The Neumann gap of a polyomino of 20 squares

· · · A · · · ·
· · · B · · C ·
D E · F · · G H
I J K L M N O ·
· · · P · Q · ·
· · R S · T · ·

With ∂ψ/∂n = 0 on the boundary of these 20 unit squares, the continuum −∇² has λ₁ = 0. Bound λ₂. Where does the comparison with a graph lose?

Bounds are rounded outwards (lower ones down, upper ones up). Widths come from the printed bounds.

Let m be the mean of ψ on a square. Over adjacent pairs, Σ(m − m′)² ≤ ∫|∇ψ|², and the variance within the squares is at most ∫|∇ψ|²/π². Adding the variances between and within them gives 1/λ₂ ≤ 1/a + 1/π², where a is the gap of the squares' graph Laplacian.

Dropping DI leaves a tree. Join every pair of squares by its path. By Cauchy–Schwarz, 20/a is at most the largest total length of the paths through one link.

link | smaller side | sizes | each side's summed distances to it | total length
LM | CGHMNOQT | 8, 12 | 19, 25 | 8×12 + 12×19 + 8×25 = 524
MN | CGHNOQT | 7, 13 | 12, 37 | 7×13 + 13×12 + 7×37 = 506
KL | DEIJK | 5, 15 | 8, 39 | 5×15 + 15×8 + 5×39 = 390
NO | CGHO | 4, 16 | 5, 53 | 4×16 + 16×5 + 4×53 = 356
JK | DEIJ | 4, 16 | 4, 54 | 4×16 + 16×4 + 4×54 = 344
GO | CGH | 3, 17 | 2, 69 | 3×17 + 17×2 + 3×69 = 292
FL | ABF | 3, 17 | 3, 46 | 3×17 + 17×3 + 3×46 = 240
LP | PRS | 3, 17 | 3, 46 | 3×17 + 17×3 + 3×46 = 240
EJ | DE | 2, 18 | 1, 71 | 2×18 + 18×1 + 2×71 = 196
BF | AB | 2, 18 | 1, 63 | 2×18 + 18×1 + 2×63 = 180
PS | RS | 2, 18 | 1, 63 | 2×18 + 18×1 + 2×63 = 180
NQ | QT | 2, 18 | 1, 59 | 2×18 + 18×1 + 2×59 = 172
DE | D | 1, 19 | 0, 89 | 19 + 89 = 108
CG | C | 1, 19 | 0, 87 | 19 + 87 = 106
GH | H | 1, 19 | 0, 87 | 19 + 87 = 106
AB | A | 1, 19 | 0, 81 | 19 + 81 = 100
RS | R | 1, 19 | 0, 81 | 19 + 81 = 100
QT | T | 1, 19 | 0, 77 | 19 + 77 = 96
IJ | I | 1, 19 | 0, 73 | 19 + 73 = 92

So a ≥ 5/131 and λ₂ ≥ 0.0380. The full Laplacian has the diagonal (1, 2, 1, 2, 2, 2, 3, 1, 2, 3, 2, 4, 2, 3, 2, 2, 2, 1, 2, 1). With 0.0668 taken off it, the pivots are 0.933, 0.862, 0.933, 1.93, 1.42, 0.773, 1.86, 0.396, 1.23, 0.708, 0.520, 0.716, 0.536, 1.07, −0.268, 12.7, 1.36, 0.933, 0.615, 0.00080. Only O's is negative, so a > 0.0668 and λ₂ ≥ 0.0663. From above, try a bilinear ψ with these corner values:

  ·   ·   ·  −8  −8   ·   ·   ·   ·
  ·   ·   ·  −7  −7   ·  22  22   ·
−18 −17 −17  −6  −6   ·  21  21  21
−18 −17 −14  −7  −2   7  16  19  21
−18 −17 −13  −7  −2   9  14  17   ·
  ·   ·  −7  −6  −6  14  13   ·   ·
  ·   ·  −7  −7  −7  14  14   ·   ·

Summed from A to T, ∫|∇ψ|² = (6 + 6 + 6 + 6 + 36 + 76 + 96 + 16 + 6 + 76 + 256 + 150 + 610 + 310 + 78 + 76 + 84 + 4 + 6 + 4)/6 = 318, ∫ψ² = (2028 + 1524 + 16644 + 11028 + 9522 + 1024 + 13386 + 15136 + 11028 + 8410 + 3910 + 804 + 628 + 4912 + 9840 + 1024 + 5658 + 1642 + 1524 + 6808)/36 = 10540/3 and ∫ψ = −1/2. Without its mean, ψ gives λ₂ ≤ 0.0906. On triangles of diameter h, Crouzeix–Raviart elements with Liu's correction, and conforming linear ones, give these lower and upper bounds:

h | edges | lower | upper | width/upper | time
1 | 140 | 0.0705 | 0.0921 | 23% | 10 ms
1/2 | 520 | 0.0763 | 0.0851 | 10% | 30 ms
1/4 | 2000 | 0.0788 | 0.0824 | 4.4% | 60 ms
1/8 | 7840 | 0.0799 | 0.0814 | 1.8% | 0.4 s (also bounding λ₃ to λ₆)

Test each step on an accurate normalized trial state, of energy 0.08061 (uncertified). Its Σ(m − m′)² is 0.0674, which is 84% of that energy. Its means carry 99.4% of the norm, and their Rayleigh quotient on the graph is 0.0678, against a ≈ 0.0668. The largest jumps in m are 0.14 at MN, 0.13 at LM, 0.093 at KL and 0.085 at NO.